The hyperfine ground state of a trapped electron with 32 nuclei

A spin 1/2, S₁, has H = Σ A S₁·I (model values, MHz) with 8 × ²³Na (I = 3/2, A = 8), 12 × ²³Na (I = 3/2, A = 5) and 12 × ³⁵Cl (I = 3/2, A = 1). Bound the lowest energy E₀.

Bounds are rounded outwards (lower ones down, upper ones up), term by term in the sums for δ. Errors come from the printed bounds.

E₀ is at least the sum of the minima of H's parts, and for spins a ≤ b a dot product lies between −a(b+1) and ab. Nucleus by nucleus, E₀ ≥ −8×8×(1/2)×(3/2 + 1) − 12×5×(1/2)×(3/2 + 1) − 12×1×(1/2)×(3/2 + 1) = −170.

Call the groups' total spins S₂ to S₄. A star of bonds has no sign problem, so by Perron–Frobenius the ground state has each at its largest size, K = 8×3/2 = 12 for S₂, 12×3/2 = 18 for S₃ and 12×3/2 = 18 for S₄. Lieb–Mattis gives its total spin, S = |12 + 18 + 18 − 1/2| = 95/2. The collinear state gives E₀ ≤ −(1/2)×(8×12 + 5×18 + 1×18) = −102, and group by group E₀ ≥ −8×(1/2)×(12 + 1) − 5×(1/2)×(18 + 1) − 1×(1/2)×(18 + 1) = −109.

Slice the couplings into nested layers, each with one coupling to a sum of spins S(…):
  3 S₁·S₂ ≥ −3×(1/2)×(12 + 1) = −19.5
  4 S₁·S(2,3) ≥ −4×(1/2)×(30 + 1) = −62
  S₁·S(2,3,4) ≥ −1×(1/2)×(48 + 1) = −24.5
So E₀ ≥ −106.

For spin 1/2 and A > 0 the ground state has every group up and the central spin down, mixed with single flip-flops. Its energy is −ΣAK/2 − δ, where the secular equation reads δ = Σ A²K/(2ΣAK + 2δ − A). Here 2ΣAK = 408 and A²K = 8²×12 = 768, 5²×18 = 450, 1²×18 = 18. The right side falls with δ, so upper and lower bounds alternate, starting from half the largest A:
  δ ≤ 4 gives δ ≥ 768/408 + 450/411 + 18/415 ≥ 1.882 + 1.094 + 0.043 = 3.019
  δ ≥ 3.019 gives δ ≤ 768/406.038 + 450/409.038 + 18/413.038 ≤ 1.892 + 1.101 + 0.044 = 3.037
So E₀ ≥ −(408/4 + 3.037) = −105.037, and E₀ ≤ −105.019.

From above, couple spins of sizes a and b to c (a ⊗ b → c), step by step. In a coupled state Sᵢ acts as gᵢS(X) (projection theorem), with g = 1 at first. Joining X to Y adds the energy G times the product S(X)·S(Y), where G = Σ A gᵢgⱼ over the bonds between them:
  Align S(2,3) to 30: g = 2/5 for spin 12 and 3/5 for spin 18.
  S₁ with S(2,3), 1/2 ⊗ 30 → 59/2: product (899.75 − 0.75 − 930)/2 = −15.5, G = 8×(2/5) + 5×(3/5) = 6.2, energy −96.1; g scales by (0.75 − 15.5)/899.75 = −1/61 and 62/61.
  S(1,2,3) with S₄, 59/2 ⊗ 18 → 95/2: product (2303.75 − 899.75 − 342)/2 = 531, G = 1×(−1/61) = −1/61, energy −531/61.
So E₀ ≤ −96.1 − 531/61 < −104.80, with S = 95/2.

Diagonalizing 4 states certifies −105.0350 ≤ E₀ ≤ −105.0349 MHz. Measured from the upper end, and relative to the 3.0349 that it gains below the collinear state, the errors are 2141% for nuclei, 131% for groups, 32% for layers, 0.069% for δ's lower bound on E₀ and 7.7% for the coupled state. At total Sᶻ = 95/2, ⟨Sᶻ⟩ ≈ −0.485 for S₁, 11.991 for S₂, 17.995 for S₃ and 18.000 for S₄, which add up to it apart from rounding.